Choosing moments to bound the energy of a C₁₁H₁₁ anion with one pentagon in the Hubbard model

The neutral parent is C₁₁H₁₁, with the SMILES [CH2]C(=C)C=CC=C1C=CC=C1. Its 11 carbons, numbered in that order, have one π orbital each, and the 11 bonds are 1–2–3, 4–5–…–11, 2–4 and 7–11. The Hamiltonian is H = −t Σ hᵢⱼ + U Σ nᵢ↑nᵢ↓, where hᵢⱼ = Σσ (c†ᵢσ cⱼσ + h.c.) hops along a bond. Here t = 1 and U = 1, so energies are in units of t.

E₀ is the lowest energy of this finite lattice model with 12 π electrons. Which of nine families of constraints raise a lower bound on it most?

Bounds are rounded outwards (lower ones down, upper ones up). Unless stated otherwise, gaps and percentages come from the printed numbers.

The Hückel levels are −2.177, −1.877, −1.308, −0.687, −0.618, 0, 0.138, 1.079, 1.618, 1.792 and 2.039, so 12 free electrons close a shell below a gap of 0.138, at a total of −13.33. With the interaction, the best determinant found, with Sᶻ = 1, gives E₀ ≤ −10.14785, and a Lanczos vector of spin 1 over 213,444 determinants gives E₀ ≤ −10.29373. Their difference, 0.14588, serves as the correlation energy.

A ground state makes the matrix ⟨A†B⟩ positive semidefinite for A, B in any list of operators, and has ⟨A†(Σnᵢ − 12)⟩ = 0, so the least ⟨H⟩ under these conditions is a lower bound. The first list has 1, cᵢσ, nᵢ, nᵢ↑nᵢ↓, cᵢ↑cᵢ↓, the spins Sᵢ and their adjoints. Averaging over spin rotations and the four permutations of the atoms that preserve H leaves 237 unknown moments, and the bound is −12.24319. No state has the optimal moments found. They make atom 2 empty, single and double with probabilities p₀ = 0.000, p₁ = 1.000 and p₂ = 0.000, for which Cauchy–Schwarz limits √(⟨h₁₂⟩² + ⟨h₂₃⟩² + ⟨h₂₄⟩²) to √(8p₁)(√p₀ + √p₂) = 0.00, yet they have √(1.254² + 1.254² + 0.887²) = 1.98.

At atom 2 the equations of motion are
  [c₂↑, H] = −c₁↑ − c₃↑ − c₄↑ + n₂↓c₂↑,
  [n₂↓c₂↑, H] = n₂↓c₂↑ − (n₂↓c₁↑ − S⁻₂c₁↓ + c†₁↓c₂↑c₂↓) − (n₂↓c₃↑ − S⁻₂c₃↓ + c†₃↓c₂↑c₂↓) − (n₂↓c₄↑ − S⁻₂c₄↓ + c†₄↓c₂↑c₂↓).
They suggest some of these nine candidates, each taken together with adjoints, spin-rotated images and i ↔ j:
- Hubbard operators: nᵢ↓cᵢ↑ on the 11 atoms
- bond hops: c†ᵢσ cⱼσ′ on the 11 bonds
- spin-dressed electrons: Sᶻᵢcⱼ↑ + S⁻ᵢcⱼ↓ on the 11 bonds
- pair-dressed holes: c†ⱼ↓cᵢ↑cᵢ↓ on the 11 bonds
- spin twists: Sᵢ×Sⱼ on the 11 bonds
- assisted hops: Σσ (nᵢ,−σ − ½)c†ᵢσ cⱼσ on the 11 bonds
- distant spin dressings: Sᶻᵢcₖ↑ + S⁻ᵢcₖ↓ on the 13 pairs i, k two bonds apart
- distant charge dressings: nᵢcₖ↑ on the 13 pairs i, k two bonds apart
- three-site density matrices: ρ ⪰ 0 on the 13 connected triples

Each round tries every candidate left. The table gives the share of the remaining gap that it closes, and the best is kept. A row ends when its family is kept. We stop after six rounds. Figures for sets whose bounds aren't printed use unrounded values.

candidate | round 1 | round 2 | round 3 | round 4 | round 5 | round 6
Hubbard operators | 83%
bond hops | 68% | 4% | 4% | 3% | 10% | 3%
spin-dressed electrons | 0% | 62%
pair-dressed holes | 46% | 9% | 8% | 7% | 27%
spin twists | 0% | 0% | 0% | 0% | 0% | 0%
assisted hops | 33% | 0% | 1% | 0.5% | 0.1% | 0%
distant spin dressings | 0% | 54% | 48%
distant charge dressings | 0.1% | 19% | 5% | 7% | 10% | 12%
three-site density matrices | 64% | 34% | 26% | 15%

round | added | moments | largest block | seconds for the kept set | E₀ ≥ | gap/correlation energy
1 | Hubbard operators | 330 | 16 | 0.2 | −10.62286 | 226%
2 | spin-dressed electrons | 642 | 31 | 0.4 | −10.42018 | 87%
3 | distant spin dressings | 1185 | 47 | 1.5 | −10.35919 | 45%
4 | three-site density matrices | 1622 | 47 | 4.0 | −10.34925 | 38%
5 | pair-dressed holes | 2166 | 62 | 7.1 | −10.33400 | 28%
6 | distant charge dressings | 3018 | 78 | 21 | −10.32920 | 24%

The spin-dressed electrons work together with the Hubbard operators: they raise the bound by under 0.001 in round 1, but by 0.20268 in round 2. Once the Hubbard operators are in, the gain from bond hops falls from 1.333 to 0.014. Leaving one family out of the final set multiplies its gap by 2.9 (Hubbard operators), 2.4 (spin-dressed electrons), 1.78 (distant spin dressings), 1.41 (three-site density matrices), 1.42 (pair-dressed holes) and 1.14 (distant charge dressings).

Here are some uncertified moments of the optima found, beside the symmetry-averaged trial state's. Spin correlations are left out where the energy needn't fix them yet.

moment | round 1 | round 2 | round 6 | trial state
⟨n₁⟩ | 1.090 | 1.072 | 1.028 | 1.019
⟨n₂⟩ | 1.030 | 1.036 | 1.014 | 1.010
⟨n₄⟩ | 1.046 | 1.037 | 1.053 | 1.062
⟨n₅⟩ | 1.037 | 1.040 | 1.046 | 1.045
⟨n₆⟩ | 1.018 | 1.014 | 1.034 | 1.034
⟨n₁↑n₁↓⟩ | 0.141 | 0.161 | 0.142 | 0.140
⟨n₂↑n₂↓⟩ | 0.236 | 0.235 | 0.226 | 0.227
⟨n₄↑n₄↓⟩ | 0.169 | 0.197 | 0.212 | 0.225
⟨n₅↑n₅↓⟩ | 0.216 | 0.228 | 0.237 | 0.239
⟨n₆↑n₆↓⟩ | 0.160 | 0.189 | 0.206 | 0.216
⟨h₁₂⟩ | 1.235 | 1.210 | 1.201 | 1.206
⟨h₂₄⟩ | 0.896 | 0.924 | 0.945 | 0.932
⟨h₄₅⟩ | 1.342 | 1.333 | 1.302 | 1.292
⟨h₅₆⟩ | 1.250 | 1.262 | 1.292 | 1.305
⟨h₆₇⟩ | 1.043 | 1.038 | 0.996 | 0.982
⟨S₁·S₂⟩ | – | −0.198 | −0.188 | −0.188
⟨S₂·S₄⟩ | – | −0.113 | −0.110 | −0.105
⟨S₄·S₅⟩ | – | −0.221 | −0.206 | −0.201
⟨S₅·S₆⟩ | – | −0.197 | −0.202 | −0.203

The mean occupations per one-electron orbital, each rounded on its own, are:

level | round 1 | round 2 | round 6 | trial state
−2.177 | 1.999 | 1.994 | 1.992 | 1.992
−1.877 | 1.995 | 1.990 | 1.988 | 1.988
−1.308 | 1.987 | 1.986 | 1.987 | 1.985
−0.687 | 1.954 | 1.976 | 1.983 | 1.983
−0.618 | 1.942 | 1.974 | 1.984 | 1.988
0.000 | 1.186 | 1.153 | 1.024 | 1.000
0.138 | 0.875 | 0.855 | 0.978 | 1.003
1.079 | 0.031 | 0.031 | 0.026 | 0.023
1.618 | 0.012 | 0.014 | 0.014 | 0.013
1.792 | 0.010 | 0.016 | 0.013 | 0.013
2.039 | 0.008 | 0.011 | 0.012 | 0.011

With the multipliers checked in interval arithmetic, the families kept give −10.32920 ≤ E₀ ≤ −10.29373. For other values of U, here is the bracket with the first list and Hubbard operators, and the share of it that one more family closes.

U | 2 | 4 | 8 | 16
E₀ ≤ | −7.730 | −3.502 | 2.707 | 12.192
E₀ ≥ | −8.391 | −4.701 | 1.030 | 10.316
bond hops | 5% | 5% | 2% | 1%
spin-dressed electrons | 59% | 53% | 52% | 54%
pair-dressed holes | 6% | 3% | 3% | 2%
spin twists | 0% | 0% | 0% | 0%
assisted hops | 0% | 0.3% | 17% | 51%
distant spin dressings | 47% | 40% | 38% | 35%
distant charge dressings | 15% | 10% | 9% | 12%
three-site density matrices | 39% | 48% | 63% | 79%